Stability against breakup of charges (−2, +5, −1, −1, −1) of masses (2, 1.5, 1, 1, 1)

Five point charges move in continuous three-dimensional space, with H = Σ pᵢ²/2mᵢ + Σᵢ<ⱼ qᵢqⱼ/rᵢⱼ and ħ = 1. Particles 1 to 5 have charges −2, +5, −1, −1, −1 and masses 2, 1.5, 1, 1, 1. E is the bottom of the spectrum, at zero total momentum. No exclusion principle is imposed, as if identical particles were bosons or all had different internal states. Labels such as 12 name groups of particles. Is there a bound state, and by how much?

All bounds are rounded outwards (lower ones down, upper ones up). Percentages come from the printed numbers and, except the first trial function's, are rounded down.

By the HVZ theorem the continuum starts at the lowest breakup into two fragments. A trial energy proves binding only against lower bounds on those. A fragment with no attraction counts as 0, and a pair with attraction −g/r and ν = 1/mᵢ + 1/mⱼ has −g²/(2ν). Triples are bounded below by a verified local energy (Barta) or by their pairs, and quadruples by a splitting into triples. Upper bounds come from Gaussians or from their own breakups. Rounded outwards:
12: g = 10, ν = 7/6, energy [−42.858, −42.857]
23, 24, 25: g = 5, ν = 5/3, energy −7.5
123, 124, 125: [−46.448, −46.371], at least 8.1% below its pair 12
234, 235, 245: [−13.519, −13.498], at least 79% below its pair 23
1234, 1235, 1245: [−48.838, −48.549]
2345: [−18.114, −17.937]

The breakups, up to symmetry, are:
fragments | their charges | energy
1234 + 5 | +1, −1 | [−48.838, −48.549]
123 + 45 | +2, −2 | [−46.448, −46.371]
345 + 12 | −3, +3 | [−42.858, −42.857]
2345 + 1 | +2, −2 | [−18.114, −17.937]
234 + 15 | +3, −3 | [−13.519, −13.498]
134 + 25 | −4, +4 | −7.5
1345 + 2 | −5, +5 | 0
The lowest is 1234 + 5. If the lowest breakup has oppositely charged fragments, their 1/r tail binds them. Here every breakup is of that type. So the system is bound whatever a trial function gives.

A first trial function is exp(−Σ aᵢⱼrᵢⱼ²), with a₁₂ = 21, a₂₃ = a₂₄ = a₂₅ = 0.57 and the rest zero. Its kinetic energy is (3/2)Σaν ≈ (3/2)(21 × 7/6 + 3 × 0.57 × 5/3) ≈ 41.0. Each ⟨1/r⟩ is √(8/(πΩ)), where Ω is the pair's resistance in a network of conductances aᵢⱼ: Ω₁₂ = 0.04762, Ω₁₃ = Ω₁₄ = Ω₁₅ = 1.802, Ω₂₃ = Ω₂₄ = Ω₂₅ = 1.754, Ω₃₄ = Ω₃₅ = Ω₄₅ = 3.509. The potential energy is −10 × 7.313 + 6 × 1.189 − 15 × 1.205 + 3 × 0.8519 ≈ −81.5. The total, about −40.5, is 17% short of −48.838.

Sums of such Gaussians, symmetrized and with every aᵢⱼ locally optimized as a random search adds terms, under a growing cap on their widths, give in ball arithmetic the upper bounds U. Margins are relative, and rounded down.
Gaussians | U | margin below −48.838 | below −48.549 (no proof) | seconds
1 | −42.3 | −13.4% | −12.9% | 0.03
4 | −49.0 | 0.331% | 0.928% | 0.1
12 | −49.5 | 1.35% | 1.95% | 0.8
35 | −49.618 | 1.59% | 2.20% | 2.6
100 | −49.628 | 1.61% | 2.22% | 8.4
300 | −49.629 | 1.61% | 2.22% | 51

U first passes −48.838 with four Gaussians. The system is bound, by at least 0.791. A separate splitting of H into triples gives E ≥ −50.26, so the binding energy is at most 1.72.

In the last trial state (⟨1/r⟩ is rounded so as to raise the energy, and ⟨r⟩ is uncertified):
pairs | qᵢqⱼ | ⟨1/r⟩ | ⟨r⟩ | ⟨r⟩ of the pair alone
12 | −10 | 8.5332 | 0.176 | 0.175
13, 14, 15 | +2 | 1.7728 | 0.869 | –
23, 24, 25 | −5 | 1.8559 | 0.865 | 0.500
34, 35, 45 | +1 | 1.0918 | 1.26 | –